Stability against breakup of charges (+2, +2, −1, −2) of masses (5, 5, 1, 1) in a plane

Four point charges move in a continuous plane, with H = Σ pᵢ²/2mᵢ + Σᵢ<ⱼ qᵢqⱼ/rᵢⱼ and ħ = 1. Particles 1 to 4 have charges +2, +2, −1, −2 and masses 5, 5, 1, 1. E is the bottom of the spectrum, at zero total momentum, with identical particles symmetric in space. Labels such as 13 name groups of particles. Is there a bound state, and by how much?

All bounds are rounded outwards (lower ones down, upper ones up), with T and the required −V rounded up. Percentages come from the printed numbers and, except the first trial function's, are rounded down.

By the HVZ theorem the continuum starts at the lowest breakup into two fragments. A trial energy proves binding only against lower bounds on those. A fragment with no attraction counts as 0, and a pair with attraction −g/r and ν = 1/mᵢ + 1/mⱼ has −2g²/ν. Triples are bounded below by a verified local energy (Barta) or by their pairs. Upper bounds come from Gaussians or from their own breakups. Rounded outwards:
13, 23: g = 2, ν = 1.2, energy [−6.667, −6.666]
14, 24: g = 4, ν = 1.2, energy [−26.667, −26.666]
123: [−6.684, −6.666], not shown to be below its pair 13
124: [−31.672, −31.403], at least 17% below its pair 14
134, 234: [−26.752, −26.666], not shown to be below its pair 14

The breakups, up to symmetry, are:
fragments | their charges | energy
13 + 24 | +1, 0 | [−33.334, −33.332]
124 + 3 | +2, −1 | [−31.672, −31.403]
134 + 2 | −1, +2 | [−26.752, −26.666]
123 + 4 | +3, −2 | [−6.684, −6.666]
12 + 34 | +4, −3 | 0
The lowest is 13 + 24.

A first trial function is exp(−Σ aᵢⱼrᵢⱼ²), with a₁₃ = a₂₃ = 2.0, a₁₄ = a₂₄ = 7.5 and the rest zero. Its kinetic energy is Σaν ≈ (2 × 2.0 × 1.2 + 2 × 7.5 × 1.2) ≈ 22.8. Each ⟨1/r⟩ is √(2π/Ω), where Ω is the pair's resistance in a network of conductances aᵢⱼ: Ω₁₂ = 0.2105, Ω₁₃ = Ω₂₃ = 0.3026, Ω₁₄ = Ω₂₄ = 0.1193, Ω₃₄ = 0.3167. The potential energy is 4 × 5.463 − 4 × 4.557 − 8 × 7.257 + 2 × 4.454 ≈ −45.5. The total, about −22.7, is 32% short of −33.334.

Sums of such Gaussians, symmetrized and with every aᵢⱼ locally optimized as a random search adds terms, under a growing cap on their widths, give in ball arithmetic the upper bounds U. Margins are relative, and rounded down.
Gaussians | U | margin below −33.334 | seconds
1 | −28.2 | −15.5% | 0.02
3 | −35.0 | 4.99% | 0.08
8 | −37.6 | 12.7% | 0.3
20 | −38.292 | 14.8% | 0.9
60 | −38.443 | 15.3% | 2.7
200 | −38.455 | 15.3% | 11

U first passes −33.334 with three Gaussians. The system is bound, by at least 5.12. A separate splitting of H into triples gives E ≥ −43.05, so the binding energy is at most 9.72.

In the last trial state (⟨1/r⟩ is rounded so as to raise the energy, and ⟨r⟩ is uncertified):
pairs | qᵢqⱼ | ⟨1/r⟩ | ⟨r⟩ | ⟨r⟩ of the pair alone
12 | +4 | 4.8132 | 0.278 | –
13, 23 | −2 | 5.7483 | 0.330 | 0.300
14, 24 | −4 | 10.255 | 0.205 | 0.150
34 | +2 | 4.4376 | 0.368 | –
Its potential energy is thus V ≤ −76.905, and its kinetic energy is found to be T ≤ 19.537/m₁ + 19.537/m₂ + 5.8371/m₃ + 24.804/m₄. For other masses the same state, best dilated, gives E ≤ −V²/(4T). That proves binding if it's below each breakup whose fragments don't have opposite charges, since a 1/r tail binds any that do. For example:
change | T | E ≤ | those breakups ≥ | verdict
m₁ × 0.8 | 39.433 | −37.49 | −33.07 (13 + 24) | bound
m₁ × 1.25 | 37.675 | −39.24 | −34.26 (14 + 23) | bound
m₃ × 0.8 | 39.916 | −37.04 | −32.19 (13 + 24) | bound
m₃ × 1.25 | 37.289 | −39.65 | −34.67 (13 + 24) | bound
m₄ × 0.8 | 44.657 | −33.11 | −28.74 (13 + 24) | bound
m₄ × 1.25 | 33.496 | −44.14 | −38.67 (13 + 24) | bound
m₁ and m₂ × 0.8 | 40.410 | −36.58 | −32.00 (13 + 24) | bound
m₁ and m₂ × 1.25 | 36.893 | −40.07 | −34.49 (13 + 24) | bound
At the original masses it's enough that −V ≥ 71.608 > √(4 × 38.456 × 33.334). The repulsions add up to at most 28.13 and can only raise thresholds, so they could all be 18% stronger.